Zero-range trimers of two identical ⁵²Cr bosons and one ⁴⁰K atom

Two identical ⁵²Cr bosons and one ⁴⁰K atom are at rest in the continuum, with orbital angular momentum L = 0. Units are such that ħ²/2m = 10/13 and 1. The ⁵²Cr–⁴⁰K pairs alone have zero-range s-wave forces, which act only while the third particle's wave number q is below Λ = 1. The scattering length is a = −30, −100, −3000, ∞, 5000, 100 or 40. Enclose the trimers' energies E = −B.

Bounds and ranges are rounded outwards (lower ends down, upper ends up), with λ rounded up. Percentage excesses and successive ratios come from the printed bounds.

Counting levels. Below the dimer threshold, the number of levels under −B equals the number of eigenvalues above 1 of the Skorniakov–Ter-Martirosian kernel K(q, q′) on 0 < q < Λ (Birman–Schwinger). With k = ħ²/2m, a pair ij and its spectator l have kinetic energy κp² + νq², where κ = kᵢ + kⱼ and ν = kₗ + kᵢkⱼ/κ, and d(q) is the pair's inverse scattering amplitude. Passing a particle k from a pair κ to a pair κ′ contributes w/(π sin φ) times the Legendre function Q₀(z) = artanh(1/z), where sin φ = k/√(κκ′) and w counts the exchanges:
⁵²Cr–⁴⁰K has κ = 23/13 and ν ≈ 1.204, so d(q) = √(0.6805q² + (13/23)B) − 1/a;
w = 1 and sin φ ≈ 0.5652 give K ≈ 0.5632 Q₀[((23/13)q² + (23/13)q′² + B)/(2qq′)]/√(d(q) d(q′)).
These decimals are rounded, and everything is calculated from the unrounded κ, ν and sin φ.

Scale invariance. At B = 1/a = 0 and without the cut-off, K multiplies q^(is − 1/2) by 2w sinh(φs)/[s sin 2φ cosh(πs/2)]. At s = 0 and φ ≈ 0.60070 this becomes 2wφ/sin 2φ, which is at most λ = 1.289. It falls to 1 at s₀ ∈ [0.48668, 0.48669], so when every a is infinite there is an Efimov tower, with energy ratios tending to exp(2π/s₀) ≈ 4.0×10⁵. Since Q₀ is positive and falls as B grows, Schur's test rules out levels below −B if d(q) ≥ λq√(ν/κ) for all q < Λ. Take a = ∞. The worst q is Λ, so B ≤ κ(λΛ√(ν/κ) + 1/a)² − νΛ² ≤ 0.797.

Sharper tests. A trace of K² or K⁴ below 1 also excludes levels. For two-sided bounds, K is interpolated at n Gauss points on each of about 11 panels (more at shallower depths). Analyticity bounds the error in the Hilbert–Schmidt norm by a δ ∝ 3⁻ⁿ, and no eigenvalue moves by more. For the lowest level:
test | B ≥ | B ≤ | its excess over the best lower bound | time
Schur's test | – | 0.797 | 9.7×10⁵% | <0.01 s
tr K² < 1 | – | 0.000793 | 869% | 0.06 s
tr K⁴ < 1 | – | 0.000137 | 67% | 0.07 s
n = 7, δ ≈ 0.16 | – | 0.00362 | 4324% | 0.1 s
n = 10, δ ≈ 0.0057 | 6.6×10⁻⁵ | 0.00010 | 22% | 0.1 s
n = 14, δ ≈ 7.1×10⁻⁵ | 8.161×10⁻⁵ | 8.203×10⁻⁵ | 0.26% | 0.2 s
n = 19, δ ≈ 2.9×10⁻⁷ | 8.18205×10⁻⁵ | 8.18234×10⁻⁵ | 0.0035% | 0.2 s
At that level K's largest eigenvalues in size are about 1.000, 0.550, 0.269, 0.130 and 0.064; all but the 1 are slack in the traces. As the depth below threshold shrinks, the three highest eigenvalues rise (uncertified; the trace runs over all, unrounded):
depth | first | second | third | tr K²
0.008 | 0.7338 | 0.2374 | 0.0726 | 0.6007
0.0008 | 0.8965 | 0.4026 | 0.1638 | 0.9982
8×10⁻⁵ | 1.001 | 0.5511 | 0.2705 | 1.401
8×10⁻⁶ | 1.070 | 0.6751 | 0.3786 | 1.805
8×10⁻⁷ | 1.118 | 0.7755 | 0.4806 | 2.209
8×10⁻⁹ | 1.177 | 0.9211 | 0.6548 | 3.017
8×10⁻¹¹ | 1.210 | 1.016 | 0.7883 | 3.824

The spectrum, with n = 19 (14 for the last column) and up to five levels. Depths are measured from the threshold.
a | threshold B | depths of the levels | any other is shallower than
−30 | 0 | none found | 1×10⁻¹¹
−100 | 0 | none found | 1×10⁻¹¹
−3000 | 0 | [6.644×10⁻⁵, 6.646×10⁻⁵] | 1×10⁻¹¹
∞ | 0 | [8.1820×10⁻⁵, 8.1824×10⁻⁵]; [2.0230×10⁻¹⁰, 2.0233×10⁻¹⁰] | 1×10⁻¹¹
5000 | 7.077×10⁻⁸ | [9.145×10⁻⁵, 9.147×10⁻⁵]; [3.795×10⁻⁸, 3.796×10⁻⁸] | 1×10⁻¹¹
100 | 0.0001769 | [0.0007397, 0.0007398] | 2×10⁻⁸
40 | 0.001106 | [0.002104, 0.002105] | 1×10⁻⁷
At a = ∞ successive ratios lie in [4.043×10⁵, 4.045×10⁵], against the limit of about 4.0×10⁵. At a = −3000 the trimer is Borromean, as no pair binds.